Bounds on the strength of the ¹A₁ → ¹B₂ line of divinyl ether

Divinyl ether, C₄H₆O, is the planar all-trans zigzag CH₂–CH–O–CH–CH₂, numbered 1 to 5 in that order. Its chain bonds lie in the yz plane at ±30° to +y, with the even atoms towards +z, and all its angles are 120°. Its bonds, and their symmetric copies, are C1–C2 = 1.34, C2–O3 = 1.36 and C–H = 1.09 Å. Ĥ is the Coulomb Hamiltonian of 6 π electrons (32 more are frozen) in 5 orbitals: π₁² π₂² π₃² of Hartree–Fock (RHF) in cc-pVDZ, and the 2 virtual π combinations closest to the STO-3G space. Its rounded integrals define a finite-basis problem, not the continuum one. Energies are in mEh, with totals counted from E(RHF) = −229.778 Eh. The Fock levels are π₁ −621 (70% on O3), π₂ −390, π₃ −320 (28% each on C1 and C5), π₄ 271 and π₅ 316 (26% each on C2 and C4). Percentages are uncertified weights of orbitals on atoms and, below, of vectors in excitations i → a of the RHF determinant (only the largest are listed). The active orbitals are then relaxed to minimize the mean energy of the two states below (CASSCF), and keep their names.

ψ₀ is the lowest of 28 ¹A₁ states and ψ₁ the lowest of 22 ¹B₂ states (in C₂v), ω above it. Bound T = |⟨ψ₁|Σy|ψ₀⟩|, with the sum over electrons, in bohr, and this component's oscillator strength f = ⅔ωT² (ω in Eh), given sharp floors under the next level of each symmetry. The trial pairs φ₀, φ₁ start from the determinant with RHF's occupations and its best combination of single excitations (rank 0/1), and are improved by the Ritz method in their Krylov spaces. Bounds are rounded outwards. Widths are taken from the printed bounds; other table entries, intermediate steps and diagnostics use unrounded values.

As an exception, the bounds on f come from the printed ones on T and ω. The sines s₀ and s₁ and the margin e are rounded up, and the percentage after “at least” down.

ψ₁ is 89% π₃ → π₄. The second levels, rounded down and proved by untimed Cholesky factorizations, are β = 284 for ¹A₁ (31% π₃² → π₄²) and 414 for ¹B₂ (80% π₂ → π₅). Filling the highest eigenvalues of y in these orbitals, 4.46, 2.17 and 0, with 6 electrons gives ‖Σy‖ ≤ 13.3.

A trial state with mean energy E and spread σ is within an angle tan θ ≤ σ/(β − E) of its target; call the resulting sines s₀ and s₁. Let t = |⟨φ₁|Σy|φ₀⟩|, and let Δ_j = √(‖Σy φ_j‖² − t²) be the size of whatever else the operator makes of φ_j. Splitting each ψ along and across its φ, Cauchy–Schwarz puts T within e = s₁Δ₀ + s₀Δ₁ + s₀s₁‖Σy‖ of t cos θ₀ cos θ₁.

At Krylov 4, tan θ₀ ≤ 12.31/(284 + 46.32) and tan θ₁ ≤ 23.59/(414 − 268.17), so s₀ = 0.0373 and s₁ = 0.160. There t = 2.177, Δ₀ = 0.664 (88% π₂ → π₅ and 4.8% π₂ π₃ → π₄²) and Δ₁ = 4.12 (34% π₃ → π₅ and 25% π₂ → π₄). So e = 0.160×0.664 + 0.0373×4.12 + 0.0373×0.160×13.3 ≈ 0.34, and T lies between 0.9865×2.177 − e and 2.177 + e, in [1.80, 2.52]. Temple's corrections σ²/(β − E) are 0.459 and 3.81, which put ω in [310.6, 315.0] about E₁ − E₀ = 314.49.
trial pair | dimensions | ms | t | Δ₀ | Δ₁ | s₀ | s₁ | T | ω | f
rank 0/1 | 1/3 | 0.3 | 2.506 | 0.832 | 4.55 | 0.538 | 0.836 | [0, 12] | [56, 420] | [0, 41]
Krylov 2 | 2/2 | 0.3 | 2.308 | 0.696 | 4.36 | 0.235 | 0.457 | [0, 5.1] | [281, 337] | [0, 5.9]
Krylov 4 | 4/4 | 0.7 | 2.177 | 0.664 | 4.12 | 0.0373 | 0.160 | [1.80, 2.52] | [310.6, 315.0] | [0.67, 1.34]
Krylov 6 | 6/6 | 1 | 2.133 | 0.706 | 4.12 | 0.00564 | 0.0348 | [2.08, 2.19] | [313.68, 313.88] | [0.904, 1.004]
Krylov 8 | 8/8 | 2 | 2.126 | 0.731 | 4.15 | 0.000922 | 0.0130 | [2.112, 2.140] | [313.793, 313.819] | [0.933, 0.959]

At Krylov 8, 70% of e comes from the upper state's angle alone; the upper state is 147 below its β, and the lower one 330. T's interval, of first order in the errors, is 1.3% of its middle wide, while ω's, of second order, is 0.0083%. This space has no diffuse or outer correlating orbitals, so the real line can lie far from the model's. The starting pair gives f = 1.28, at least 33% too high.

Varying C1–C2, with new orbitals, Krylov 8 gives:
C1–C2 | upper state | s₀ | s₁ | T | ω
1.20 Å | 91% π₃ → π₄ | 0.000405 | 0.00915 | [2.004, 2.023] | [356.735, 356.751]
1.34 Å | 89% π₃ → π₄ | 0.000922 | 0.0130 | [2.112, 2.140] | [313.793, 313.819]
1.50 Å | 84% π₃ → π₄ | 0.00244 | 0.0146 | [2.158, 2.203] | [273.024, 273.051]
1.60 Å | 80% π₃ → π₄ | 0.00349 | 0.0159 | [2.149, 2.208] | [251.140, 251.170]

So T rises at each step up to 1.50 Å. The energy ω falls at each step from 1.20 Å to 1.60 Å.